He⁺ in a hard sphere with an electric field and a magnetic field

In atomic units and without spin, H = ½(p + A)² − 2/r + 20z, with A = 5(−y, x, 0), in the continuum ball r < 1, with ψ = 0 at its wall. Enclose E, the lowest level with L_z = −1. Levels are counted within that sector.

Bounds are rounded outwards (lower ones and floors down, upper ones up). Gaps come from the printed numbers.

Split off U = 20z + 12.5(x² + y²), which is at least −20 in the ball. The rest, including 5L_z, separates, and local energies bound its first levels:
level | orbital | at least | with U = −20
1 | 2p | 1.30 | −18.70
2 | 3d | 8.31 | −11.69
3 | 4f | 16.36 | −3.64
4 | 3p | 20.07 | 0.07
5 | 5g | 25.58 | 5.58
6 | 4d | 32.25 | 12.25

Try f = r(1 − r)Y(1, −1), where Y(ℓ, m) are normalized spherical harmonics with Condon–Shortley signs.
  zY(1, −1) = r[(√5/5)Y(2, −1)], and ⟨r⟩ = 5/8.
  (x² + y²)Y(1, −1) = r²[(4/5)Y(1, −1) − (2√14/35)Y(3, −1)], and ⟨r²⟩ = 5/12.
With ⟨½p²⟩ = 21/2 and ⟨1/r⟩ = 7/4, E ≤ 10.5 − 3.5 − 5 + 25/6 ≤ 6.17, and the variance is 90.37. Temple's bound E ≥ ⟨H⟩ − variance/(ρ − ⟨H⟩) needs a floor ρ under level 2 but above ⟨H⟩, and −11.69 is too low.

To raise it, replace U by sU − 20(1 − s), so that every level rises with s. A floor ρ for one level then stays valid at larger s. There, each negative root of (H − ρ)v = μ(H − ρ)²v in a basis gives a floor ρ + 1/μ for one of the levels below (Lehmann). With 105 polynomials, and each s chosen beforehand from their Ritz values:
s | floor used | new floors, from level 1 | seconds, given the matrices
0.25 | 12.25 for level 6 | −13.09, −6.02, 2.12, 5.86, 11.41 | 0.005
0.45 | 11.41 for level 5 | −9.00, −1.62, 6.69, 10.38 | 0.005
0.6 | 10.38 for level 4 | −6.14, 1.60, 10.08 | 0.004
1 | 10.08 for level 3 | 0.69, 9.82 | 0.004
With ρ = 9.82 as the floor for level 2, the single function f gives E ≥ 6.167 − 90.37/3.653 ≥ −19. Three orthogonal functions, each normalized, do better:
function | row of H | row of H² | coefficient
r(1 − r)Y(1, −1) | 6.17, 5.81, 5.77 | 128.39, 323.31, 122.82 | 10
r(1 − r)(r − 5/8)Y(1, −1) | 5.81, 27.15, 2.68 | 323.31, 1404.71, 184.58 | −2
r²(1 − r)Y(2, −1) | 5.77, 2.68, 13.64 | 122.82, 184.58, 435.79 | −1
That mixture has ⟨H⟩ ≈ 402.16/105 ≈ 3.83, ⟨H²⟩ ≈ 4243.15/105 ≈ 40.41 and variance 25.7, so −0.5 ≤ E ≤ 3.9.

Lehmann's lower bound is Temple's for the best mixture. Here it and Ritz's upper bound use polynomials in r, x, y and z that vanish at the wall, and Δ ≈ 9.13 is the distance to level 2.
degree | functions | Lehmann from 9.82 | Ritz | gap/Δ | seconds, given the matrices
2 | 1 | −19 | 7 | 2.8 | 0.003
3 | 3 | −0.4 | 2.4 | 0.31 | 0.004
4 | 6 | 0.47 | 1.14 | 0.073 | 0.004
5 | 10 | 0.67 | 0.79 | 0.013 | 0.003
6 | 15 | 0.694 | 0.710 | 0.0018 | 0.004
8 | 28 | 0.69745 | 0.69797 | 5.7e-5 | 0.004
10 | 45 | 0.697856 | 0.697867 | 1.2e-6 | 0.005
12 | 66 | 0.697866476 | 0.697866513 | 4.1e-9 | 0.006
The first floor, −11.69, is below E itself.

The best function has ⟨z⟩ ≈ −0.345 (f has 0) and ⟨x² + y²⟩ ≈ 0.222 (f has 0.333), and its largest weights are 0.6082 on Y(1, −1), 0.3102 on Y(2, −1), 0.0709 on Y(3, −1), 0.0097 on Y(4, −1) and 9.2e-4 on Y(5, −1) (uncertified).

Scaling the applied fields:
factor | steps in s | level 2's floor before | after | lower | upper
0.1 | 1 | 10.81 | 12.82 | 5.7991 | 5.7992
0.3 | 1 | 5.81 | 11.96 | 4.7586 | 4.7587
0.7 | 3 | −4.19 | 10.60 | 2.5295 | 2.5296
1 | 4 | −11.69 | 9.82 | 0.6978 | 0.6979
1.3 | 6 | −19.19 | 9.15 | −1.2816 | −1.2815